10 repelling beads joined by 13 springs into two beads bridged by strands of 2, 2, 2, 2 and 5 springs

Classical beads a to j move in a plane. Each of the springs ab, ad, ae, af, aj, bc, cd, ce, cf, cg, gh, hi, ij has the energy r²/2, and each of the 45 pairs of beads adds 1/r, r being their distance. Springs can cross. Enclose the lowest energy E₀.

Bounds are rounded outwards (lower ones down, upper ones up), the best c down, and energies in other dimensions up. Unless stated otherwise, gaps come from the printed bounds.

For any w > 0, 1/r ≥ m(w) − wr²/2 with m = (3/2)w^(1/3), and equality at w = 1/r³. Giving each pair a weight w leaves Σ m(w) plus a quadratic form in the positions, with the matrix Ω = L − L(w), where L is the springs' graph Laplacian and L(w) that of the weights. So Ω ⪰ 0 proves E₀ ≥ Σ m(w).

Equal weights. The degrees are 5, 2, 5, 2, 2, 2, 2, 2, 2, 2, and det(λ − L) = λ(λ − 2)³(λ³ − 10λ² + 23λ − 10)(λ³ − 10λ² + 29λ − 22). Its lowest nonzero root, 0.5663, must cover the eigenvalue 10w of L(w), so w = 0.05663 and E₀ ≥ 25.92.

Paths. There are 13, 19, 13 pairs at graph distances D = 1, 2, 3. Try w = c/D³. By Cauchy–Schwarz a pair's r² is at most D times the sum of r² along a shortest path, so it loads each spring there by c/D², shared equally among such paths. The loads, divided by c, are
aj cg: 1 + 5/4 + 6/9 = 2.9167
gh ij: 1 + 2/4 + 6/9 = 2.1667
ab ad ae af bc cd ce cf: 1 + (11/4)/4 + (3/2)/9 = 1.8542
hi: 1 + 2/4 + 3/9 = 1.8333
Loads up to 1 keep Ω ⪰ 0, so c ≈ 0.3429. The unrounded c gives m ≈ 1.0499, 0.5249, 0.3500 and E₀ ≥ 28.17. Testing Ω directly allows c = 0.4713, for 31.32.

Free weights. E is convex in the Gram matrix of the beads, so its minimum in 9 dimensions is easy to find, and its unrounded distances give the best w, here rounded down.
pairs | D | r | w | m | r in 2D
ab ad ae af bc cd ce cf | 1 | 1.270 | 0.488 | 1.1809 | 0.91–1.76
aj cg | 1 | 1.635 | 0.228 | 0.9164 | 1.78
gh ij | 1 | 1.328 | 0.426 | 1.1287 | 1.36
hi | 1 | 1.257 | 0.503 | 1.1929 | 1.28
ac | 2 | 1.248 | 0.513 | 1.2008 | 1.03
ai ch | 2 | 2.717 | 0.0498 | 0.5519 | 2.85
bd be bf de df ef | 2 | 1.681 | 0.21 | 0.8916 | 1.18–2.20
bg bj dg dj eg ej fg fj | 2 | 2.500 | 0.0639 | 0.5997 | 1.48–3.30
gi hj | 2 | 2.194 | 0.0946 | 0.6835 | 2.24
ag cj | 3 | 2.388 | 0.0734 | 0.6280 | 2.40
ah ci | 3 | 2.992 | 0.0373 | 0.5012 | 3.07
bh bi dh di eh ei fh fi | 3 | 3.346 | 0.0266 | 0.4478 | 2.13–4.04
gj | 3 | 2.427 | 0.0699 | 0.6179 | 2.48
Ω has the diagonal 2.147, 0.213, 2.147, 0.213, 0.213, 0.213, 0.853, 0.783, 0.783, 0.853, and exact elimination finds only the positive pivots 2.15, 0.09, 0.353, 0.005, 0.004, 0.004, 0.176, 0.007, 0.008. So E₀ ≥ 35.00. Weights of 14 digits (0.01 s) give 35.02, and with the best of 150 descents in 2D,
35.02 ≤ E₀ ≤ 36.80.

Relative to the upper bound, the gap is 30% with equal weights, 23% with paths, 15% with the best c and 4.8% with free weights. The relaxed optimum spans 5 dimensions (numerically), with Σx² = 15.3, 4.51, 1.41, 1.41, 1.41 along its principal axes. The trial has Σx² = 19.3, 6.84. Of the gap, from unrounded values, 1.4% is the quadratic form Ω, and the tangents lose 98.6%, led by the rows of ab (39.2%), bg (25.2%) and bd (17.9%). The best energies found in 1D (44.22) and in 3D (35.57) obey the same bound.